C–H stretches of 1,2-dithietane with 3 quanta

In 1,2-dithietane (SMILES C1CSS1), in one puckered conformation, take 2 C–H bonds that share their C atom, namely those of one CH₂ group, and no other motion. With Δrᵢ a bond's extension and Morse parameters a = (1.95, 1.97) Å⁻¹, let xᵢ = aᵢΔrᵢ ∈ ℝ, pᵢ = −i∂/∂xᵢ and yᵢ = 1 − exp(−xᵢ). Masses, angles and B3LYP/def2-SVP force constants, rounded, give in cm⁻¹

H = 68.9p₁² + 70.4p₂² − 3.62p₁p₂ + 35100y₁² + 34200y₂² + 400y₁y₂.

With eigenvalues E₀ ≤ E₁ ≤ … counted by multiplicity, enclose the cluster E₆ to E₉, in which the bonds share 3 quanta. All claims are about this model, not about experiment.

Bounds, including derived ones and the highest Ritz value, are rounded outwards (lower ones down, upper ones up), and the fraction paid for each cross term is rounded up. Percentages come from the printed numbers.

Uncoupled, the Morse levels are 3110.235(v + ½) − 68.9(v + ½)² for bond 1 and 3103.340(v + ½) − 70.4(v + ½)² for bond 2. In products of those states the cluster's diagonal energies are 11577.3 for |30⟩; 11844.6 for |21⟩; 11831.7 for |12⟩; 11538.6 for |03⟩. Moving one quantum gives elements such as ⟨30|H|21⟩ = −47.1, ⟨21|H|12⟩ = −54.5 and ⟨12|H|03⟩ = −47.0; for harmonic bonds 1 and 2 with a single quantum it would be −1.81·22.30 + 200/22.30 = −31.4, where 22.30 is the geometric mean of √(35100/68.9) and √(34200/70.4). The eigenvalues of this block are the usual local-mode estimate, and are not bounds.

To count levels, pay for each cross term out of its two squares (2|ab| ≤ a² + b²). That leaves 0.974 of the pᵢ² terms and 0.994 of the yᵢ² terms, so H is at least a sum of Morse oscillators with levels 3060.313(v + ½) − 67.1086(v + ½)² for bond 1 and 3053.529(v + ½) − 68.5696(v + ½)² for bond 2. It gives E₆ ≥ 11360.7, which is 169 too low. But it has just 10 states with at most 3 quanta, and the lowest of the others, |04⟩, proves E₁₀ ≥ 13865.7.

That is 1966 above the highest Ritz value in those 10 products, 11899.63, so Temple's inequality, with that Ritz vector's variance, gives E₉ ≥ 11893.64. For the other levels it would divide by spacings inside the cluster. Lehmann's method needs only the outer gap: if (H − λ)(H − 13865.7) is negative on a j-dimensional space, then E_(10−j) > λ. The table gives the distance between Lehmann's and Ritz's bounds before rounding (but with their floating-point margins), for three levels and for the widest in the cluster, which is also given relative to the cluster's spread of 368.

quanta in the basis | functions | E₀ | E₆ | E₉ | widest | widest/spread | time
≤ 3 | 10 | 0.0016 | 3.6 | 6.0 | 6.3 | 1.7% | 20 ms
≤ 5 | 21 | 1.7×10⁻⁵ | 0.66 | 0.47 | 1.2 | 0.33% | 30 ms
≤ 7 | 36 | 5.6×10⁻⁷ | 0.016 | 0.011 | 0.022 | 0.0060% | 30 ms
≤ 9 | 55 | 1.5×10⁻⁷ | 0.00071 | 0.00046 | 0.00071 | 0.00019% | 40 ms

The best enclosures are 3071.78214 ≤ E₀ ≤ 3071.78215 and the following. The last column is the Ritz state's weight on products with all quanta in one bond, uncertified.

level | enclosure | block's eigenvalue | which is | weight
E₆ | [11529.3448, 11529.3456] | 11530.75 | too high | 0.97
E₇ | [11567.4529, 11567.4536] | 11568.88 | too high | 0.97
E₈ | [11791.9480, 11791.9488] | 11793.56 | too high | 0.04
E₉ | [11897.5093, 11897.5099] | 11898.95 | too high | 0.02

The same calculation encloses the lower clusters. The lowest 2 levels of a cluster span [59.452, 59.453] with 1 quantum, [30.964, 30.965] with 2 and [38.107, 38.109] with 3.

Gaps and ratios use the printed bounds unless stated. Intermediate decimals and uncertified values are each rounded from full precision.